The first electron miniband of a nonpolar GaN/AlGaN superlattice with three layers in 3 nm

At zero in-plane momentum, an electron's envelope u(z) has H = −(d/dz) p (d/dz) + V, with p = (38.1/m) meV nm² for a relative mass m. These model layers repeat without end:

layer | material | d (nm) | V (meV) | m
1 | Al0.25Ga0.75N | 0.8 | 400 | 0.23
2 | GaN | 1.2 | 0 | 0.2
3 | Al0.1Ga0.9N | 1 | 160 | 0.21

Enclose miniband 1 for all Bloch vectors, in meV.

All bounds are rounded outwards (lower ones down, upper ones up). Widths, gaps and percentages come from the printed bounds.

A free (Neumann) cut lets u jump, so it can only lower the levels. A hard (Dirichlet) one forces u = 0, and can only raise them. Neither leaves any dependence on the Bloch vector. Cutting all three interfaces leaves boxes with levels V + p(jπ/d)², from j = 0 if free and j = 1 if hard. Here p ≈ 165.7, 190.5, 181.43 and pπ²/d² ≈ 2555, 1306, 1791. Rounded outwards, the free levels start 0, 160 and the hard ones 1306, 1951.

Each level is certified by a count. A layer's solution with end values u and w gives ⟨H − E⟩ = a(u² + w²) − 2buw, where q = √(|E − V|/p), a = pq cot qd and b = pq/sin qd (hyperbolic if E < V). Adding these forms gives an exact Schur complement, a cyclic matrix in which neighbouring interfaces couple by −b (the last by +b if u is antiperiodic). So the levels below E number Σ ⌊qd/π⌋, over layers with E > V, plus that matrix's negative pivots (Wittrick–Williams).

By Floquet theory the bottom of miniband 1 is the first periodic level. At E = 138.5, with p and q unrounded in the later columns:

layer | E − V | q | qd | a | b
1 | −261.5 | 1.2564 | 1.005 | 272.512 | 175.912
2 | 138.5 | 0.8527 | 1.023 | 99.053 | 190.252
3 | −21.5 | 0.3442 | 0.344 | 188.539 | 177.894

From the interface before layer 1, the diagonal is 461.051, 371.565, 287.592 and the corner entry −177.894. These rounded entries have pivots 461, 304, 0.098, of the same signs as the exact ones, so the count is 0 + 0 = 0 and the bottom is above 138.5.

The top of miniband 1 is the first antiperiodic level. At E = 257.2:

layer | E − V | q | qd | a | b
1 | −142.8 | 0.9285 | 0.743 | 243.814 | 189.183
2 | 257.2 | 1.1620 | 1.394 | 39.469 | 224.843
3 | 97.2 | 0.7319 | 0.732 | 147.809 | 198.702

From the interface before layer 1, the diagonal is 391.623, 283.283, 187.278 and the corner entry 198.702. These rounded entries have pivots 392, 192, −0.065, of the same signs as the exact ones, so the count is 0 + 1 = 1 and the top is below 257.2.

Bisecting on the same count gives the levels for each choice of cut:

cut at | bottom ≥ | top ≤ | excess over the last row's width | time
every interface | 0 | 1306 | 1001% | –
middle of layer 1 only | 135 | 266 | 10% | 55 ms on average
middle of layer 2 only | 132 | 427 | 149% | –
middle of layer 3 only | 123 | 312 | 59% | –
no cut | 138.54 | 257.17 | – | 34 ms

The free cut in layer 1 loses about 3.5 at the bottom. Adding γu² just after it and subtracting γu² just before it changes nothing in the uncut crystal, but makes the bound 137.67 at γ = 20, 138.54 at γ = 40 and 134.60 at γ = 80 meV nm. These γ are chosen from the uncut crystal's edge state, as about half, once and twice its p(du/dz)/u ≈ 39.9 there.

With no cut, the bottom is also at most 138.55 and the top at least 257.16, so the width lies in [118.61, 118.63]. Miniband 2 starts in [447.44, 447.45], so the gap above lies in [190.27, 190.29].